The Hartree–Fock weight in γ-butyrolactone, from energy moments

γ-Butyrolactone, C₄H₆O₂, has the SMILES O=C1CCCO1, whose order numbers its heavy atoms. The conformer taken has these (x, y, z) in Å: O1 (0.06, −0.07, 2.64), C2 (0, 0.06, 1.45), C3 (−0.12, −1.03, 0.38), C4 (0.28, −0.31, −0.91), C5 (−0.11, 1.14, −0.59), O6 (0.03, 1.28, 0.83), H on C3 (0.49, −1.89, 0.64), H on C3 (−1.17, −1.36, 0.36), H on C4 (−0.22, −0.69, −1.81), H on C4 (1.36, −0.38, −1.06), H on C5 (0.54, 1.89, −1.06), H on C5 (−1.15, 1.36, −0.86). Ĥ is the Coulomb Hamiltonian of 8 electrons (38 more are frozen) in 7 orbitals: 20a² 21a² 22a² 23a² of Hartree–Fock (RHF) in cc-pVDZ, and the span of their 3 most occupied MP2 natural virtuals. Its rounded integrals define a finite-basis problem, not the continuum one. Energies are in mEh, with totals counted from E(RHF) = −304.725 Eh. The Fock levels are 20a −514 (30% on C4), 21a −498 (40% on H), 22a −449 (43% on O6), 23a −431 (62% on O1), 24a 394 (58% on C2), 25a 584 and 26a 875. Percentages are uncertified weights of orbitals on atoms (all H together) and, below, of vectors in excitations i → a of the RHF determinant (only the largest are listed).

ψ is the lowest of 490 ¹A states (in C₁), with energy E₀. Bound w = |⟨Φ|ψ⟩|², for the RHF determinant Φ, from its Lanczos coefficients a_k (diagonal) and b_k, which encode its energy moments, and a sharp floor under the second level. Bounds are rounded outwards. Widths are taken from the printed bounds; other table entries, intermediate steps and diagnostics use unrounded values.

As exceptions, (V/D)², the share of the variance and the share of the slack come from the printed numbers.

The second ¹A level (96% 23a → 24a), rounded down, is β = 390. A verified Cholesky factorization of Ĥ − β plus a rank-one term proves that only ψ lies below it (this step needs the whole matrix, and is not timed below). So w is Φ's whole weight below 390. These are the heaviest excitations in ψ, each with the norm V and mean energy D of its part of ĤΦ, and the first-order weight (V/D)² (all uncertified):
excitation | coupling V | energy D | (V/D)² | weight in ψ
22a 23a → 24a 26a | 141 | 1691 | 0.0070 | 0.0051
22a² → 24a² | 93 | 1236 | 0.0057 | 0.0051
21a 22a → 24a² | 65 | 1373 | 0.0022 | 0.0027
20a² → 25a² | 81 | 1585 | 0.0026 | 0.0025
23a² → 26a² | 98 | 1934 | 0.0026 | 0.0019

Their V² make up 74% of the variance, b₁² = 256.39². With a₁ = 0, Cantelli's inequality gives w ≥ 390²/(390² + 256.39²) ≈ 0.698. Next, a₂ = 1792.75, so the Ritz values are 896.375 ∓ √(896.375² + 256.39²) = −35.95 and 1828.70. As E₀ is below the first, averaging (Ĥ − 1828.70)² in Φ gives w ≤ (256.39² + 1828.70²)/1864.65² ≈ 0.981 (Gauss). For the other side, the pivots of the Lanczos matrix minus β start from d₁ = −390, with d₂ = 1792.75 − 390 + 256.39²/390 = 1571.3. Closing the chain with a* = β + b₂²/d₂ = 390 + 419.07²/1571.3 = 501.8 makes β an eigenvalue, with the levels −43.4, 390 and 1947.9 (Gauss–Radau) and the lowest eigenvector (1, −0.1693, 0.1302). No spectrum with these moments has less weight below β (Chebyshev–Markov–Stieltjes), so w ≥ 1/(1 + 0.1693² + 0.1302²) ≈ 0.956.

Repeating this for 7 steps (1 ms to find a_k and b_k), the lowest levels also enclose E₀ (Lehmann, Ritz). The last column uses the uncertified w = 0.97739:
k | a_k | b_k | d_k | a* | E₀ ≥ | E₀ ≤ | w ≥ | w ≤ | width/(1 − w)
1 | 0 | 256 | −390 | 221 | −168.6 | 0 | 0.698 | 1 | 13
2 | 1793 | 419 | 1571 | 502 | −43.5 | −35.9 | 0.956 | 0.981 | 1.1
3 | 2294 | 973 | 1792 | 919 | −38.7 | −37.4 | 0.9734 | 0.9785 | 0.23
4 | 2393 | 851 | 1474 | 881 | −37.99 | −37.77 | 0.9765 | 0.9777 | 0.053
5 | 3210 | 1375 | 2329 | 1202 | −37.863 | −37.818 | 0.97721 | 0.97749 | 0.012
6 | 2577 | 1044 | 1374 | 1183 | −37.843 | −37.831 | 0.977345 | 0.977426 | 0.0036
7 | 2768 | 1489 | 1585 | 1789 | −37.8389 | −37.8350 | 0.977374 | 0.977407 | 0.0015

At k = 3, 78% of the slack is in the lower bound, whose spectrum puts 0.0068 at 390. The true second level has 1.7×10⁻⁵, and the heaviest excited levels have 0.0043 at 1059 (45% 22a² → 24a²), 0.0020 at 1540 (76% 20a² → 25a²) and 0.0057 at 1982 (46% 23a² → 26a²), uncertified. Lowering β to 176 or 48 would leave w ≥ 0.962 or 0.901. Knowing E₀ = −37.84 would give Eckart's w ≥ 390/427.84 ≈ 0.911, and Gordon's w ≤ 1/(1 + (37.84/256.39)²) ≈ 0.979, and then [0.9744, 0.9777] at k = 2, [0.97684, 0.97744] at k = 3 and [0.977313, 0.977409] at k = 4.

Varying O1–C2 (moving its two sides rigidly), with new orbitals each time:
O1–C2 | b₁ | a₂ | b₂ | β | w ≥ (Cantelli) | w at k = 2 | w later | heaviest excitation
1.00 Å | 201 | 1858 | 346 | 688 | 0.921 | [0.9843, 0.9888] | [0.9843, 0.9888] at k = 2 | 0.29% 22a 23a → 25a 26a
1.20 Å | 256 | 1793 | 419 | 390 | 0.698 | [0.956, 0.981] | [0.9734, 0.9785] at k = 3 | 0.51% 22a 23a → 24a 26a
1.40 Å | 318 | 1913 | 600 | 300 | 0.470 | [0.892, 0.975] | [0.9635, 0.9656] at k = 5 | 1.6% 23a² → 24a²
1.60 Å | 434 | 2117 | 814 | 271 | 0.280 | [0.782, 0.963] | [0.9390, 0.9412] at k = 6 | 1.5% 21a 23a → 24a 25a
1.90 Å | 392 | 2195 | 841 | 90 | 0.050 | [0.511, 0.971] | [0.9338, 0.9365] at k = 8 | 1.7% 21a² → 24a²

So w falls at each step from 1.00 Å to 1.90 Å.